Masses 1, 1 and 10 with charges 1, 2 and 2 in a 2D trap, at coupling 0.2

In the 2D continuum (ħ = 1), with no exchange symmetry imposed,
H = p₁²/2 + p₂²/2 + p₃²/20 + r₁²/2 + r₂² + r₃² + 0.4/r₁₂ + 0.4/r₁₃ + 0.8/r₂₃.
Bound the lowest energy E.

Final and intermediate bounds are rounded outwards (lower ones down, upper ones up), with their coefficients rounded in the safe direction. Gaps come from the printed bounds.

1. No repulsion. Dropping the positive repulsion leaves independent oscillators, so E ≥ (1 + √2 + √5/5) ≥ 2.861.

2. Tangents. By convexity in r², g/r ≥ 3g/(2d) − gr²/(2d³):
d = 1.5: 0.4/r₁₂ ≥ 0.4 − 0.119r₁₂²/2
d = 1.3: 0.4/r₁₃ ≥ 0.4615 − 0.183r₁₃²/2
d = 1.2: 0.8/r₂₃ ≥ 1 − 0.463r₂₃²/2
The potential is then at least 1.8615 + Σ Kᵢⱼrᵢ·rⱼ/2, with K = [0.698, 0.119, 0.183; 0.119, 1.418, 0.463; 0.183, 0.463, 1.354].

3. A sum of squares. For symmetric B and the mass matrix M, Σ ‖(∇ⱼ + (Br)ⱼ)ψ‖²/(2mⱼ) ≥ 0 says that the kinetic energy plus r·BM⁻¹Br/2 is at least Σ Bᵢᵢ/mᵢ. B = [0.82, 0.06, 0.14; 0.06, 1.18, 0.3; 0.14, 0.3, 3.51] leaves
K − BM⁻¹B = [0.02004, −0.0052, 0.00106; −0.0052, 0.013, −0.0047; 0.00106, −0.0047, 0.01239],
which is diagonally dominant, hence nonnegative. Dropping it, E ≥ 1.8615 + (0.82 + 1.18 + 3.51/10) ≥ 4.212.

4. A Gaussian trial state. In exp(−r·Cr/20), ⟨pᵢ²⟩ = Cᵢᵢ/10, and each Cartesian component has the covariance 5C⁻¹. A component of rᵢⱼ has the variance σ² = 5(C⁻¹ᵢᵢ + C⁻¹ⱼⱼ − 2C⁻¹ᵢⱼ), and ⟨1/rᵢⱼ⟩ = √(π/2)/σ. Take C = [7, 1, 2; 1, 11, 5; 2, 5, 29], whose leading minors are 7, 76, 2005, with C⁻¹ = [294, −19, −17; −19, 199, −33; −17, −33, 76]/2005.
Kinetic energy: 0.05(7 + 11 + 29/10) = 1.045
Trap: 5(294 + 2·199 + 2·76)/2005 ≤ 2.1048
Repulsion: √(200.5π)·(0.4/√531 + 0.4/√404 + 0.8/√341) ≤ 2.0225
So E ≤ 1.045 + 2.1048 + 2.0225 ≤ 5.173.

Result: 4.212 ≤ E ≤ 5.173. The gap is 41.6% of the trial energy's rise above step 1, 2.312.

Second case. With no exchange symmetry imposed,
H = p₁²/2 + p₂²/2 + p₃²/20 + r₁²/2 + r₂² + r₃² + 1/r₁₂ + 1/r₁₃ + 2/r₂₃.

1. No repulsion. As in the last case.

2. Tangents. By convexity in r², g/r ≥ 3g/(2d) − gr²/(2d³):
d = 1.7: 1/r₁₂ ≥ 0.8823 − 0.204r₁₂²/2
d = 1.5: 1/r₁₃ ≥ 1 − 0.297r₁₃²/2
d = 1.4: 2/r₂₃ ≥ 2.1428 − 0.729r₂₃²/2
The potential is then at least 4.0251 + Σ Kᵢⱼrᵢ·rⱼ/2, with K = [0.499, 0.204, 0.297; 0.204, 1.067, 0.729; 0.297, 0.729, 0.974].

3. A sum of squares. B = [0.68, 0.11, 0.25; 0.11, 1, 0.56; 0.25, 0.56, 2.41] leaves
K − BM⁻¹B = [0.01825, 0.0052, 0.00515; 0.0052, 0.02354, 0.00654; 0.00515, 0.00654, 0.01709],
which is diagonally dominant, hence nonnegative. Dropping it, E ≥ 4.0251 + (0.68 + 1 + 2.41/10) ≥ 5.946.

4. A Gaussian trial state. Take C = [6, 2, 3; 2, 9, 6; 3, 6, 20], whose leading minors are 6, 50, 775, with C⁻¹ = [144, −22, −15; −22, 111, −30; −15, −30, 50]/775.
Kinetic energy: 0.05(6 + 9 + 20/10) = 0.85
Trap: 5(144 + 2·111 + 2·50)/775 ≤ 3.0065
Repulsion: √(77.5π)·(1/√299 + 1/√224 + 2/√221) ≤ 4.0442
So E ≤ 0.85 + 3.0065 + 4.0442 ≤ 7.901.

Result: 5.946 ≤ E ≤ 7.901. The gap is 38.8% of the trial energy's rise above step 1, 5.04.

Third case. With no exchange symmetry imposed,
H = p₁²/2 + p₂²/2 + p₃²/20 + r₁²/2 + r₂² + r₃² + 2/r₁₂ + 2/r₁₃ + 4/r₂₃.

1. No repulsion. As in the last case.

2. Tangents. By convexity in r², g/r ≥ 3g/(2d) − gr²/(2d³):
d = 2: 2/r₁₂ ≥ 1.5 − 0.25r₁₂²/2
d = 1.8: 2/r₁₃ ≥ 1.6666 − 0.343r₁₃²/2
d = 1.73: 4/r₂₃ ≥ 3.4682 − 0.773r₂₃²/2
The potential is then at least 6.6348 + Σ Kᵢⱼrᵢ·rⱼ/2, with K = [0.407, 0.25, 0.343; 0.25, 0.977, 0.773; 0.343, 0.773, 0.884].

3. A sum of squares. B = [0.6, 0.15, 0.31; 0.15, 0.95, 0.63; 0.31, 0.63, 1.93] leaves
K − BM⁻¹B = [0.01489, −0.00203, 0.00267; −0.00203, 0.01231, 0.00641; 0.00267, 0.00641, 0.01851],
which is diagonally dominant, hence nonnegative. Dropping it, E ≥ 6.6348 + (0.6 + 0.95 + 1.93/10) ≥ 8.377.

4. A Gaussian trial state. Take C = [6, 1, 4; 1, 10, 6; 4, 6, 17], whose leading minors are 6, 59, 675, with C⁻¹ = [134, 7, −34; 7, 86, −32; −34, −32, 59]/675.
Kinetic energy: 0.05(6 + 10 + 17/10) = 0.885
Trap: 5(134 + 2·86 + 2·59)/675 ≤ 3.1408
Repulsion: √(67.5π)·(2/√206 + 2/√261 + 4/√209) ≤ 7.8611
So E ≤ 0.885 + 3.1408 + 7.8611 ≤ 11.887.

Result: 8.377 ≤ E ≤ 11.887. The gap is 38.9% of the trial energy's rise above step 1, 9.026.